A nuclear rotor with a frozen quasiparticle at spin 61/2: bounds from sums of squares

A rigid core with rotational constants a_k = 3, 12, 4 carries a fixed angular momentum j = (0, 0, 9/2). Its energy is Σ a_k (S_k − j_k)², less the constant 81. On the 62 states of S = 61/2, with [S_x, S_y] = iS_z,
H = 3 S_x² + 12 S_y² + 4 S_z² − 36 S_z.
Bound the lowest eigenvalue E.

Bounds are rounded outwards (lower ones down, upper ones up). Gaps and percentages come from the printed numbers, unless stated otherwise.

A coherent state along the unit vector n has ⟨S_x²⟩ = 915 n_x² + 15.25, so ⟨H⟩ = 2745 n_x² + 10980 n_y² + 3660 n_z² − 1098 n_z + 289.75. At n = (√0.64, 0, 0.6), E ≤ 2705.4. At the unrounded minimum the curvatures of ⟨H⟩/S are 38.40 and 540.0, so harmonic fluctuations would lower its 2705.35 by (√540.0 − √38.40)²/4, to 2632.75 (uncertified). With m the projection on the unrounded best n, the states m = 59/2 and 57/2 lie 289 and 569 above m = 61/2, and |⟨61/2|H|57/2⟩| ≈ 179. Mixing m ≥ 57/2 gives E ≤ 2653.86, m ≥ 53/2 gives E ≤ 2638.95, m ≥ 45/2 gives E ≤ 2631.01 and m ≥ 29/2 gives E ≤ 2628.71.

Berezin–Lieb. H is an integral over coherent-state projectors, which resolve the identity, of a function found by S_x → 31.5 n_x and S_x² → 31.5·32 n_x² − 15.75. So E is at least that function's minimum on the sphere. The function is 3024 n_x² + 12096 n_y² + 4032 n_z² − 1134 n_z − 299.25. Adding −3024 (n² − 1) and completing squares, E ≥ −299.25 + 3024 − 567²/1008 ≥ 2405.8.

Real squares. Adding −3 times the Casimir S_x² + S_y² + S_z² = 960.75 gives H − 2882.25 = 9 S_y² + S_z² − 36 S_z. Completing each square, E ≥ 2882.25 − 18² ≥ 2558.2. Equality would need the sharp values S_y = 0 and S_z = 18, against ΔS_x ΔS_y ≥ |⟨S_z⟩|/2 = 9. Complex squares A†A, with A linear in the spin, could also use the commutators, but here the best of them give only 2559.38.

Diagonalization gives E ≤ 2626.972, which is about 78.4 below the best coherent state's 2705.35. Gaps are shares of that 78.4. The harmonic estimate is too high by 7.4%. The best sums of squares of polynomials of degree d in the spin give these bounds, beside the (uncertified) moments of their dual solutions. Each row has its own certificate, which isn't printed.
d | operators | E ≥ | gap | ⟨S_x²⟩ | ⟨S_y²⟩ | ⟨S_z²⟩ | ⟨S_z⟩ | time
1 | 4 | 2559.386 | 86% | 640.02 | 0.13 | 320.61 | 17.91 | 20 ms
2 | 9 | 2621.711 | 6.7% | 533.98 | 2.73 | 424.04 | 19.70 | 70 ms
3 | 16 | 2626.020 | 1.2% | 530.99 | 3.05 | 426.71 | 19.73 | 0.2 s
4 | 25 | 2626.878 | 0.12% | 530.77 | 3.11 | 426.87 | 19.73 | 0.5 s
exact | – | 2626.971 | – | 530.04 | 3.10 | 427.61 | 19.74 | –

For other spins, with the linear terms multiplied by S/30.5, the energy, that scale and each method's gap are below. The row S = 61/2 uses the figures above, and the others unrounded ones.
S | E ≤ | scale | Berezin–Lieb | real squares | d = 1 | d = 2
15/2 | 183.1 | 24.7 | 214% | 46% | 42% | 0.68%
15 | 669.3 | 44.7 | 235% | 62% | 59% | 2.4%
61/2 | 2627.0 | 78.4 | 282% | 88% | 86% | 6.7%
61 | 10194.4 | 150 | 296% | 96% | 96% | 4.7%